Exactly solvable pieces for the spin-3/2 Heisenberg model on the boracite net

Spins 3/2 sit on the infinite boracite net (four- and three-coordinated sites). Its 3D cell has seven sites (A1 to A3, B1 to B4), and B4(1,0,0) is B4 shifted by (1,0,0) cells. Each cell's twelve bonds are equivalent, with J = 1: A1–B1, A1–B2, A1–B3, A1–B4(1,0,0), A2–B1, A2–B2(−1,−1,0), A2–B3(0,−1,0), A2–B4, A3–B1(0,0,1), A3–B2(−1,0,1), A3–B3, A3–B4.
H = Σ J Sᵢ·Sⱼ counts each bond once, with ħ = 1. Bound the ground-state energy per site, e.

Decimal bounds are rounded outwards (lower ones down, upper ones up). Gaps and percentages come from the printed numbers.

Let c be the mean of ⟨S·S⟩ over the bonds. There are 12/7 bonds per site, so e = (12/7)c. An operator inequality on a small piece, averaged over its symmetry copies, constrains c in any state. Minimizing e under such constraints gives a lower bound. A piece's sites are numbered as listed, and a sum of spins shares its letter with its quantum number.

Single bonds allow −15/4 ≤ c ≤ 9/4, so e ≥ −45/7, with the optimum c = −15/4.

Stars.
(a) On the four-arm star {A1, B1, B2, B3, B4(1,0,0)}, K = S₂+S₃+S₄+S₅ and T = S₁+K give S₁·K = (1/2)T(T+1) − (1/2)K(K+1) − 15/8, with minimum −21/2 at (K, T) = (6, 9/2) (next −9 at (5, 7/2), then −15/2 at (4, 5/2)). Its four bonds give 4c ≥ −21/2, which the last optimum's −15 violates.
By (a), e = (3/7)(4c) ≥ −9/2, now at c = −21/8.

Trial states give upper bounds.
Put B1, B2, B3 and B4 down and A1, A2 and A3 up in every cell. Then 12 of 12 bonds are antiparallel, so c = −9/4 and e ≤ −27/7 < −3.8571.
On each antiparallel bond, with i up and j down, now apply exp(−2iθ SˣᵢSʸⱼ), and write s = sin θ, u = cos θ. These gates commute, and a partner of spin S shortens a site's mean spin by u^(2S). Summing 2S over a site's partners gives m = 12 (A1, A2, A3) and 9 (B1, B2, B3, B4). With g = uᵐ⁻¹, a gated bond's ⟨S·S⟩ is multiplied by gᵢgⱼ + s(gᵢ + gⱼ):
  c = −(9/4)u¹⁹ − (9/4)su⁸ − (9/4)su¹¹
At s = 0.1, c ≈ −2.4741 and e ≤ −4.2413.

Each row keeps the pieces above it, except in the last column. Gaps run from the exact fractions above to the −4.2413 of the gated state, relative to its magnitude.
pieces added | inequalities kept for these pieces (the strongest for each left side) | e ≥ | gap | e ≥ from these and single bonds
single bonds | 2 | −6.4286 | 52% | −6.4286
stars | 1 | −4.5000 | 6.1% | −4.5000

So −4.5000 ≤ e ≤ −4.2413.